The order of levels in an oscillator with a non-polynomial term in three dimensions

(a) A particle in three dimensions has H = −∇² + V with V = 4r² − 16/(1 + r²) (ħ²/2m = 1). Let E(n, ℓ) be the level with n radial nodes and angular momentum ℓ ≥ 0. Place E(1, 1) among the nodeless levels E(0, ℓ).
(b) As in (a), with V = 9r² − 16/(1 + r²).

Bounds are rounded outwards (lower ones down, upper ones up). Percentages come from the rounded numbers as printed.

(a) Sector ℓ = 1. Writing ψ = rYf(r), with Y a spherical harmonic, makes f a radial function in 5 dimensions, with ∇²f = f″ + 4f′/r and weight r⁴. Put y = 1/(1 + r²) ∈ (0, 1], so that y′ = −2ry², r² = 1/y − 1 and V = 4/y − 4 − 16y. Let ξ = P exp(−∫W dr) have one node. States that vanish at ξ's node form a subspace of codimension one, on which Barta's argument works on each side, so E(1, 1) ≥ inf U with U = Hξ/ξ = V + div W − W² + (2WP′ − ∇²P)/P and div W = W′ + 4W/r. W is chosen to cancel the pole, and primes mean d/dr. Take P = y − 11/20 and W = 88r/45. Then
  2WP′ − ∇²P = −352y/45 + 442y²/45 + 8y³ = (128y/9 + 8y²)(y − 11/20)
  V + div W − W² = 356/(2025y) + 19444/2025 − 16y
  U = 356/(2025y) + 19444/2025 − 16y/9 + 8y²
  y(U − 41/4) = 356/2025 − 5249y/8100 − 16y²/9 + 8y³ = (y − 1/4)²(20/9 + 8y) + (299/8100)(1 − y) ≥ 0
so E(1, 1) ≥ 41/4 = 10.25.

Take φ = y³ and the orthogonal χ = (y − 7/12)φ. Matrix elements are taken as (g, Hh) = ∫(g′h′ + Vgh). Averaging over the normalized φ², ⟨yⁿ⁺¹⟩/⟨yⁿ⟩ = (2n + 7)/(2(n + 6)), so ⟨1/y⟩ = 2, ⟨y⟩ = 7/12, ⟨y²⟩ = 3/8, ⟨y³⟩ = 33/128 and ⟨y⁴⟩ = 143/768. Then
  (φ, Hφ) = ⟨4/y − 4 + 20y − 36y²⟩ = 8 − 4 + 35/3 − 27/2 = 13/6
  (φ, Hχ) = ⟨−7/(3y) + 19/3 − 47y/3 + 53y² − 48y³⟩ = −14/3 + 19/3 − 329/36 + 159/8 − 99/8 = 1/36
  (χ, Hχ) = ⟨49/(36y) − 217/36 + 557y/36 − 643y²/12 + 104y³ − 64y⁴⟩ = 49/18 − 217/36 + 3899/432 − 643/32 + 429/16 − 143/12 = 451/864
  ‖χ‖² = ⟨49/144 − 7y/6 + y²⟩ = 49/144 − 49/72 + 3/8 = 5/144
The Ritz values solve (E − 13/6)(E − 451/30) = 1/45, so E(0, 1) ≤ 43/5 − √((193/30)² + 1/45) = 43/5 − √4141/10 < 2.17 and E(1, 1) ≤ 43/5 + √((193/30)² + 1/45) = 43/5 + √4141/10 < 15.04.

Sector ℓ = 2, where ψ = r²f(r) times a harmonic and the weight is r⁶. The state f = y^a has ⟨yⁿ⁺¹⟩/⟨yⁿ⟩ = (4a + 2n − 7)/(2(2a + n)), and kinetic energy 7a(4a − 7)/(2(2a + 1)). So ⟨H⟩ = 7a(4a − 7)/(2(2a + 1)) + 8(2a − 1)/(4a − 9) − 4 − 4(4a − 7)/a, which has a minimum near a = 3.53, and a = 4 gives E(0, 2) ≤ 14 + 8 − 4 − 9 = 9.

Sector ℓ = 4, where ψ = r⁴f(r) times a harmonic and the weight is r¹⁰. Here H ≥ inf U with U = V + div W − W² and div W = W′ + 10W/r. For W = r(2 + 7y/6),
  div W = 22 + 21y/2 + 7y²/3 and W² = 4/y + 2/3 − 119y/36 − 49y²/36
  U = 52/3 − 79y/36 + 133y²/36
  U − 17 = 1/3 − 79y/36 + 133y²/36 = (133/36)(y − 79/266)² + 143/19152 ≥ 0
so E(0, 4) ≥ 17.

So E(0, 2) < E(1, 1) < E(0, 4), with 10.25 ≤ E(1, 1) ≤ 15.04, a width of 49% of its numerical height above E(0, 1). These bounds don't place E(0, 3). Numerically (uncertified), E(1, 1) ≈ 11.266, E(0, 1) ≈ 1.415, E(0, 2) ≈ 7.029, E(0, 3) ≈ 12.192 and E(0, 4) ≈ 17.049.

(b) Sector ℓ = 1. Writing ψ = rYf(r), with Y a spherical harmonic, makes f a radial function in 5 dimensions, with ∇²f = f″ + 4f′/r and weight r⁴. Put y = 1/(1 + r²) ∈ (0, 1], so that y′ = −2ry², r² = 1/y − 1 and V = 9/y − 9 − 16y. Take P = y − 3/5 and W = 51r/20. Then
  2WP′ − ∇²P = −51y/5 + 61y²/5 + 8y³ = (17y + 8y²)(y − 3/5)
  V + div W − W² = 999/(400y) + 4101/400 − 16y
  U = 999/(400y) + 4101/400 + y + 8y²
  y(U − 709/40) = 999/400 − 2989y/400 + y² + 8y³ = 8y(y − 1/2)² + 9(y − 421/800)² + 3231/640000 ≥ 0
so E(1, 1) ≥ 709/40 > 17.72.

Take φ = y^(7/2) and the orthogonal χ = (y − 9/14)φ. Averaging over the normalized φ², ⟨yⁿ⁺¹⟩/⟨yⁿ⟩ = (2n + 9)/(2(n + 7)), so ⟨1/y⟩ = 12/7, ⟨y⟩ = 9/14, ⟨y²⟩ = 99/224, ⟨y³⟩ = 143/448 and ⟨y⁴⟩ = 429/1792. Then
  (φ, Hφ) = ⟨9/y − 9 + 33y − 49y²⟩ = 108/7 − 9 + 297/14 − 693/32 = 1341/224
  (φ, Hχ) = ⟨−81/(14y) + 207/14 − 423y/14 + 157y²/2 − 63y³⟩ = −486/49 + 207/14 − 3807/196 + 15543/448 − 1287/64 = 45/1568
  (χ, Hχ) = ⟨729/(196y) − 2997/196 + 6705y/196 − 2511y²/28 + 146y³ − 81y⁴⟩ = 2187/343 − 2997/196 + 60345/2744 − 248589/6272 + 10439/224 − 34749/1792 = 57397/87808
  ‖χ‖² = ⟨81/196 − 9y/7 + y²⟩ = 81/196 − 81/98 + 99/224 = 45/1568
The Ritz values solve (E − 1341/224)(E − 57397/2520) = 45/1568, so E(0, 1) ≤ 41419/2880 − √((169243/20160)² + 45/1568) < 5.99 and E(1, 1) ≤ 41419/2880 + √((169243/20160)² + 45/1568) < 22.78.

Sector ℓ = 2, where ψ = r²f(r) times a harmonic and the weight is r⁶. The state f = y^a has ⟨yⁿ⁺¹⟩/⟨yⁿ⟩ = (4a + 2n − 7)/(2(2a + n)), and kinetic energy 7a(4a − 7)/(2(2a + 1)). So ⟨H⟩ = 7a(4a − 7)/(2(2a + 1)) + 18(2a − 1)/(4a − 9) − 9 − 4(4a − 7)/a, which has a minimum near a = 4.04, and a = 4 gives E(0, 2) ≤ 14 + 18 − 9 − 9 = 14.

Sector ℓ = 4, where ψ = r⁴f(r) times a harmonic and the weight is r¹⁰. Here H ≥ inf U with U = V + div W − W² and div W = W′ + 10W/r. For W = 8ry,
  div W = 72y + 16y² and W² = 64y − 64y²
  U = 9/y − 9 − 8y + 80y²
  y(U − 23) = 9 − 32y − 8y² + 80y³ = (y − 2/5)²(56 + 80y) + 1/25 ≥ 0
so E(0, 4) ≥ 23.

So E(0, 2) < E(1, 1) < E(0, 4), with 17.72 ≤ E(1, 1) ≤ 22.78, a width of 37% of its numerical height above E(0, 1). These bounds don't place E(0, 3). Numerically (uncertified), E(1, 1) ≈ 19.057, E(0, 1) ≈ 5.216, E(0, 2) ≈ 12.700, E(0, 3) ≈ 19.834 and E(0, 4) ≈ 26.717.